Casimir bounds for Fe₈ as an 8-site fragment of the triangular lattice

All 8 sites are Fe³⁺ (s = 5/2). H = Σ J Sᵢ·Sⱼ over 9 bonds (model values, cm⁻¹):
J = 10 on 1–2, 1–3, 2–3, 2–4, 3–4, 3–5, 5–6, 6–7, 7–8
Bound E₀, the lowest of its 1,679,616 energies, by splitting H into solvable pieces.

Bounds are rounded outwards (lower ones down, upper ones up). Gaps, the slack and its shares come from the printed numbers.

If H is a sum of pieces, E₀ is at least the sum of their lowest eigenvalues. S(A) sums the spins on the sites A, so S(A)² = Σ s(s+1) + 2Σ Sᵢ·Sⱼ. Two such spins of sizes a and b, coupled to c (written a ⊗ b → c), have S(A)·S(B) = [c(c+1) − a(a+1) − b(b+1)]/2. Images are under (1 4).

Minimizing each bond, E₀ ≥ −9×10×(5/2)×(5/2 + 1) = −787.5. That would need S₃·S(1,2,4,5) = −4×8.75 = −35, below its minimum −27.5.

A star is a site with some of its neighbours. A linear program shares the couplings among stars:
  10 S₂·S(1,3,4) ≥ −10×(5/2)×(15/2 + 1) = −212.5
  10 S₃·S(1,4) ≥ −10×(5/2)×(5 + 1) = −150
  10 S₅·S(3,6) ≥ −10×(5/2)×(5 + 1) = −150
  10 S₇·S(6,8) ≥ −10×(5/2)×(5 + 1) = −150
So E₀ ≥ −212.5 − 150 − 150 − 150 = −662.5. No weights do better: ⟨Sᵢ·Sⱼ⟩ = −7.5 on 1–2, 1–3, 2–4, 3–4; −6.25 on 2–3, 3–5, 6–7; −8.75 on 5–6, 7–8 obeys all such inequalities at this energy. But it makes S(1,2,3)² = 26.25 + 2×(−2×7.5 − 6.25) = −16.25, below its minimum 0.75.

Adding triangles:
  5 S₁·S(2,3) ≥ −5×(5/2)×(5 + 1) = −75; likewise S₄·S(2,3)
  2.5 S(1,2,3)² ≥ 2.5×(1/2)×(3/2) = 1.875; likewise S(2,3,4)²
  10 S₅·S(3,6) ≥ −10×(5/2)×(5 + 1) = −150
  10 S₇·S(6,8) ≥ −10×(5/2)×(5 + 1) = −150
Pairs in several pieces get their full J: 2×5 = 10 on 1–2, 1–3, 2–3 (and pairs equivalent by symmetry). Subtract the squares' s(s+1) terms, 15×8.75 = 131.25. So E₀ ≥ −2×75 + 2×1.875 − 150 − 150 − 131.25 = −577.5. Bicliques such as S(1,4)·S(2,3) gain nothing.

S(A)², S(B)² and S(A)·S(B) commute, so mixed pieces are solvable too, bonded or not:
  10 S₁·S(2,3) + 2.5 S(2,3)² is least at 5/2 ⊗ 5 → 5/2: 10×(−15) + 2.5×30 = −75 [2 images]
  10 S₅·S(3,6) ≥ −10×(5/2)×(5 + 1) = −150
  10 S₇·S(6,8) ≥ −10×(5/2)×(5 + 1) = −150
Pairs in several pieces get their full J: 2×5 = 10 on 2–3 (and pairs equivalent by symmetry). Subtract the squares' s(s+1) terms, 10×8.75 = 87.5. So E₀ ≥ −2×75 − 150 − 150 − 87.5 = −537.5.

Any state's mean energy bounds E₀ from above. A collinear state with 2, 3, 6, 8 down frustrates 2–3 and gives −8×62.5 + 62.5 = −437.5. In a coupled state Sᵢ acts as gᵢS(A) (projection theorem), with g = 1 at first. Joining A to B adds the energy K times the product S(A)·S(B), where K = Σ J gᵢgⱼ over the bonds between them:
  Align S(1,4) to 5: g = 1/2.
  Align S(6,8) to 5: g = 1/2.
  S(6,8) with S₇, 5 ⊗ 5/2 → 5/2: product (8.75 − 30 − 8.75)/2 = −15, K = 2×10×(1/2) = 10, energy −150; g scales by (30 − 15)/8.75 = 12/7 and −5/7.
  S₃ with S(6,7,8), 5/2 ⊗ 5/2 → 5: product (30 − 8.75 − 8.75)/2 = 6.25, K = 0, energy 0; g scales by 1/2 and 1/2.
  S(1,4) with S₂, 5 ⊗ 5/2 → 5/2: product (8.75 − 30 − 8.75)/2 = −15, K = 2×10×(1/2) = 10, energy −150; g scales by (30 − 15)/8.75 = 12/7 and −5/7.
  S(1,2,4) with S₅, 5/2 ⊗ 5/2 → 5: product (30 − 8.75 − 8.75)/2 = 6.25, K = 0, energy 0; g scales by 1/2 and 1/2.
  S(1,2,4,5) with S(3,6,7,8), 5 ⊗ 5 → 0: product (0 − 30 − 30)/2 = −30, K = 3×10×(3/7)×(1/2) + 10×(−5/14)×(1/2) + 10×(1/2)×(1/2) = 50/7, energy −1500/7.
So E₀ ≤ −2×150 − 1500/7 = −3600/7, with S = 0.

method | certified E₀ | relative gap to −520.27
9 bonds | ≥ −787.50 | 51%
+ 20 stars | ≥ −662.50 | 27%
+ 2 triangles | ≥ −577.50 | 11%
+ 1 biclique | ≥ −577.50 | 11%
4 pieces as above | ≥ −537.50 | 3.3%
SDP, ⟨O†O⟩ ≥ 0 for O linear in the spins (22 moments, <0.1 s) | ≥ −612.51 | 18%
SDP, O quadratic (296 moments, 0.2 s) | ≥ −520.80 | 0.10%
collinear | ≤ −437.50 | 16%
coupled | ≤ −514.28 | 1.2%
matrix-product state (23 multiplets kept, S = 0, 0.7 s) | ≤ −520.27 | 0

Uncertified ⟨Sᵢ·Sⱼ⟩, averaged over images, in the matrix-product state (coupled state in brackets): −7.50 (−7.50) on 1–2, −6.71 (−6.43) on 1–3, 5.59 (5.36) on 2–3, −6.98 (−7.50) on 3–5, −7.40 (−6.43) on 5–6, −6.98 (−7.50) on 6–7, −7.83 (−7.50) on 7–8. The last split's slack, −520.27 + 537.5 = 17.23, divides among its pieces by how far their means in that state (from unrounded correlations) exceed their minima:
piece | mean | minimum | share with images
10 S₁·S(2,3) + 2.5 S(2,3)² | −70.4 | −75 | 53%
10 S₅·S(3,6) | −143.84 | −150 | 36%
10 S₇·S(6,8) | −148.1 | −150 | 11%